Zero-point isotope shift between ¹⁴N¹⁶O⁺ and ¹⁵N¹⁶O⁺

The ¹Σ⁺ state of ¹⁴N¹⁶O⁺, not rotating, is modelled in cm⁻¹ on the whole line by

H = −16.4593 d²/dx² + V, V = 85000y² + 1000y³ + 1000y⁴ − 2000y⁵, y = 1 − e⁻ˣ < 1.

Here x = 2.7(r − 1.068) for a bond length r in Å, and the reduced mass 7.46643 u gives the kinetic coefficient K = 16.4593. V was fitted to CCSD(T)/def2-TZVPP energies from 0.91 to 1.30 Å (rms error 10 cm⁻¹ about its unrounded minimum) and made to keep a single well outside that range; the rounded numbers define H.

For ¹⁵N¹⁶O⁺ (reduced mass 7.74077 u) V is the same and K = 15.876. With E(K) the lowest eigenvalue, bound Δ = E(16.4593) − E(15.876), and the rms spread of r in ¹⁴N¹⁶O⁺. All claims are about this model, not about experiment.

Bounds, including derived ones and any figure marked "at least", are rounded outwards (lower ones down, upper ones up). Percentages of Δ come from the printed bounds, and ⟨V⟩ is the printed upper bound less the kinetic energy.

Sturm's theorem gives V ≥ 84878(y + 6×10⁻⁵)² − 0.17, a Morse curve, so at each K used below

E(K) ≥ 1.00006√(84878K) − K/4 − 0.17.

This is 1177.74 for ¹⁴N¹⁶O⁺ and 1156.75 for ¹⁵N¹⁶O⁺. The state exp(−px − be⁻ˣ) has kinetic energy Kp/2. For ¹⁴N¹⁶O⁺, p = 71.41 and b = 71.9 give 587.679307 and ⟨V⟩ ≈ 591.211603, so E ≤ 1178.890910, with energy variance 1.900. For ¹⁵N¹⁶O⁺, p = 72.71 and b = 73.2 give 577.171980 and ⟨V⟩ ≈ 580.709926, so E ≤ 1157.881906, with energy variance 1.619. From V ≥ 84900y² − 6, the next levels are at least 3503 and 3441. Temple's inequality subtracts 1.900/2324.1 and 1.619/2283.1, leaving the lower bounds 1178.890091 and 1157.881196.

Subtracting gives 19.8 ≤ Δ ≤ 22.2 with the Morse bound. But H is linear in K, so E(K) is concave, and the slope Δ/0.5833 lies between those of chords reaching a distance h further out on either side, to fictitious masses. Errors in E are then multiplied by 0.5833/h, while curvature costs more as h grows. With h = 2, the Morse formula gives E(18.4593) ≥ 1247 and E(13.876) ≥ 1081.67, so

(1247 − 1178.89091)/2 ≤ Δ/0.5833 ≤ (1157.881906 − 1081.67)/2, or 19.8 ≤ Δ ≤ 22.3.

The table repeats this with three grades of bound on E, each also calculated at the fictitious masses. The last multiplies the trial state by a sextic in y (4 ms per mass), which gives [1178.890583, 1178.890584] and [1157.881626, 1157.881627] for the two real ones.

Δ from | Morse | Temple | Temple, 7 functions
subtraction | [19.8, 22.2] | [21.0081, 21.0098] | [21.008956, 21.008958]
h = 8 | [18.6, 25.0] | [18.7, 25.0] | [18.7, 25.0]
h = 2 | [19.8, 22.3] | [20.2, 22.0] | [20.2, 22.0]
h = 0.6 | [19.4, 22.5] | [20.63, 21.41] | [20.63, 21.41]
h = 0.2 | [17.3, 24.6] | [20.75, 21.28] | [20.75, 21.27]
h = 0.03 | [−2, 44] | [20.79, 21.24] | [20.81, 21.22]

With the Morse bound, subtraction (11% of Δ) beats the best chords (12%, at h = 2). With Temple's, subtraction (0.0081% of Δ) beats the best chords (2.1%, at h = 0.03). With 7 functions, subtraction (9.5×10⁻⁶% of Δ) beats the best chords (2.0%, at h = 0.03). The table's best ends give 21.008956 ≤ Δ ≤ 21.008958 cm⁻¹. The harmonic rule √85000·(√16.4593 − √15.876) = 21.14782 is too high by at least 0.13; less the Morse term 0.5833/4 it is 21.00200, too low by at least 0.0069.

The slope dE/dK is ⟨−d²/dx²⟩. Chords to K = 16.4593 ± 0.02, with 11 functions, put it between 35.6823 and 35.7043, so Heisenberg's inequality gives Var x ≥ 1/(4·35.7043). In the other direction, the sum rule Σₙ(Eₙ − E₀)|x₀ₙ|² = 16.4593 gives Var x ≤ 16.4593/(E₁ − E₀). From V ≥ 84900y² − 6, E₂ ≥ 5801, and Lehmann's method with 10 functions proves E₁ − E₀ ≥ 2333.81. Dividing by the scale 2.7 Å⁻¹, the rms spread of r in ¹⁴N¹⁶O⁺ lies in [3.099, 3.111] pm. A grid solution has 3.105 pm, with 0.69% of the sum rule beyond n = 1 (both uncertified). The harmonic value 3.08937 pm is too low by at least 0.0096 pm.

Gaps and ratios use the printed bounds unless stated. Intermediate decimals and uncertified values are each rounded from full precision.